Exactly solvable pieces for the spin-1 Heisenberg model on the diamond-decorated honeycomb lattice, J = (1, 2/3)

Spins 1 sit on the infinite honeycomb lattice with every bond replaced by a bonded pair of sites, each joined to both its ends. Its 2D cell has eight sites (A1, A2, B1 to B6), and B3(−1,0) is B3 shifted by (−1,0) cells. Each cell's 15 bonds form two symmetry classes:
class 1, J₁ = 1: A1–B1, A1–B2, A1–B3(−1,0), A1–B4(−1,0), A1–B5, A1–B6, A2–B1, A2–B2, A2–B3, A2–B4, A2–B5(0,1), A2–B6(0,1) (making a connected net)
class 2, J₂ = 2/3: B1–B2, B3–B4, B5–B6 (making dimers)
H = Σ J Sᵢ·Sⱼ counts each bond once, with ħ = 1. Bound the ground-state energy per site, e.

Decimal bounds are rounded outwards (lower ones down, upper ones up). Gaps and percentages come from the printed numbers.

Let cₖ be the mean of ⟨S·S⟩ over class k. The classes have 3/2 and 3/8 bonds per site, so e = (3/2)c₁ + (1/4)c₂. An operator inequality on a small piece, averaged over its symmetry copies, constrains c₁ and c₂ in any state. Minimizing e under such constraints gives a lower bound. A piece's sites are numbered as listed, and a sum of spins shares its letter with its quantum number.

Single bonds allow −2 ≤ c₁, c₂ ≤ 1, so e ≥ −7/2, with the optimum c = (−2, −2).

Stars.
(a) On the three-arm star {B1, A1, A2, B2}, K = S₂+S₃+S₄ and T = S₁+K give S₁·K = (1/2)T(T+1) − (1/2)K(K+1) − 1, with minimum −4 at (K, T) = (3, 2) (next −3 at (2, 1), then −2 at (1, 0)). Its bonds 1–2, 1–3 (class 1) and 1–4 (class 2) give 2c₁ + c₂ ≥ −4, which the last optimum's −6 violates.
(b) On the six-arm star {A1, B1, B2, B5, B6, B3(−1,0), B4(−1,0)}, K = S₂+…+S₇ and T = S₁+K give S₁·K = (1/2)T(T+1) − (1/2)K(K+1) − 1, with minimum −7 at (K, T) = (6, 5) (next −6 at (5, 4), then −5 at (4, 3)). Its six bonds of class 1 give 6c₁ ≥ −7, which the last optimum's −12 violates.
By (a) and (b), e = (1/4)(2c₁ + c₂) + (1/6)(6c₁) ≥ −1 − 7/6 = −13/6, now at c = (−7/6, −5/3).

Simplices.
(c) On the triangle {A2, B1, B2}, T = S₁+S₂+S₃ gives S₁·S₂ + S₁·S₃ + S₂·S₃ = (1/2)T(T+1) − 3, with minimum −3 at T = 0 (next −2 at 1, then 0 at 2). Its bonds 1–2, 1–3 (class 1) and 2–3 (class 2) give 2c₁ + c₂ ≥ −3, which the last optimum's −4 violates.
By (b) and (c), e = (1/6)(6c₁) + (1/4)(2c₁ + c₂) ≥ −7/6 − 3/4 = −23/12, now at c = (−7/6, −2/3).

Complete multipartite pieces.
(d) On the square {A1, A2, B1, B2} (opposite corners first), K = S₁+S₂, L = S₃+S₄ and T = K+L give K·L = (1/2)T(T+1) − (1/2)L(L+1) − (1/2)K(K+1), with minimum −6 at (K, L, T) = (2, 2, 0) (next −5 at (2, 2, 1)). Its four bonds of class 1 give 4c₁ ≥ −6, which the last optimum's −14/3 satisfies.
They gain nothing, as c = (−7/6, −2/3) still satisfies the one inequality kept for these pieces.

Pieces with weighted inner bonds.
(e) On the three-triangle windmill {A1, B1, B2, B5, B6, B3(−1,0), B4(−1,0)}, K = S₂+S₃, L = S₄+S₅, M = S₆+S₇, N = K+L+M and T = S₁+N give 2S₁·N + S₆·S₇ + S₄·S₅ + S₂·S₃ = T(T+1) − N(N+1) + (1/2)M(M+1) + (1/2)L(L+1) + (1/2)K(K+1) − 8, with minimum −11 at (K, L, M, N, T) = (1, 1, 1, 3, 2), (1, 1, 2, 4, 3), (1, 2, 2, 5, 4) and (2, 2, 2, 6, 5) (next −10), up to swapping like groups of sites. Its bonds 1–2, 1–3, 1–4, 1–5, 1–6, 1–7 (class 1) and 2–3, 4–5, 6–7 (class 2), counted with their weights, give 12c₁ + 3c₂ ≥ −11, which the last optimum's −16 violates.
By c₂ ≤ 1 and (e), e = (1/8)(−c₂) + (1/8)(12c₁ + 3c₂) ≥ −1/8 − 11/8 = −3/2, now at c = (−7/6, 1).

Trial states give upper bounds.
Put B1, B2, B3, B4, B5 and B6 down and A1 and A2 up in every cell. Then 12 of 12 and 0 of 3 bonds are antiparallel, so c = (−1, 1) and e ≤ −5/4 = −1.25.
On each antiparallel bond, with i up and j down, now apply exp(−2iθ SˣᵢSʸⱼ), and write s = sin θ, u = cos θ. These gates commute, and a partner of spin S shortens a site's mean spin by u^(2S). Summing 2S over a site's partners gives m = 12 (A1, A2) and 4 (B1, B2, B3, B4, B5, B6). With g = uᵐ⁻¹, a gated bond's ⟨S·S⟩ is multiplied by gᵢgⱼ + s(gᵢ + gⱼ), and any other's by u^(2S) for each partner that its ends don't share:
  c₁ = −u¹⁴ − su³ − su¹¹
  c₂ = 1
At s = 0.13, c ≈ (−1.1326, 1) and e ≤ −1.4489.

Each row keeps the pieces above it, except in the last column. Gaps run from the exact fractions above to the −1.4489 of the gated state, relative to its magnitude.
pieces added | inequalities kept for these pieces (the strongest for each left side) | e ≥ | gap | e ≥ from these and single bonds
single bonds | 4 | −3.5000 | 142% | −3.5000
stars | 3 | −2.1667 | 50% | −2.1667
simplices | 1 | −1.9167 | 32% | −2.7500
complete multipartite pieces | 1 | −1.9167 | 32% | −2.7500
pieces with weighted inner bonds | 20 | −1.5000 | 3.5% | −1.5000
The last column also rests on:
  for simplices, e = c₁ + (1/4)(2c₁ + c₂) ≥ −2 − 3/4 = −11/4
  for complete multipartite pieces, e = (1/4)c₂ + (3/8)(4c₁) ≥ −1/2 − 9/4 = −11/4
Of the inequalities kept in all rows together, 20 aren't printed above, as no bound in the table needs them.

So −1.5000 ≤ e ≤ −1.4489. The gated state leaves slack 0 in c₂ ≤ 1 and 0.4088 in (e). Multiplied by 1/8 and 1/8, that is 0% and 100% of the gap of 0.0511. With e ≤ −1.4489, the inequalities above force −1.167 ≤ c₁ ≤ −1.064; c₂ ≥ 0.591. Separable pairs have c₁ ≥ −1, so there are entangled bonds in class 1.

Varying J₂ alone also uses:
  6c₁ + 3c₂ ≥ −7, from weights 1 (1–2, 1–3, 1–4, 1–5, 1–6, 1–7, 2–3, 4–5, 6–7) on the three-triangle windmill {A1, B1, B2, B5, B6, B3(−1,0), B4(−1,0)}
The bound is then a broken line:
J₂ | optimal c | e ≥
0 to 1 | (−7/6, 1) | −7/4 + (3/8)J₂
1 to 2 | (−2/3, −1) | −1 − (3/8)J₂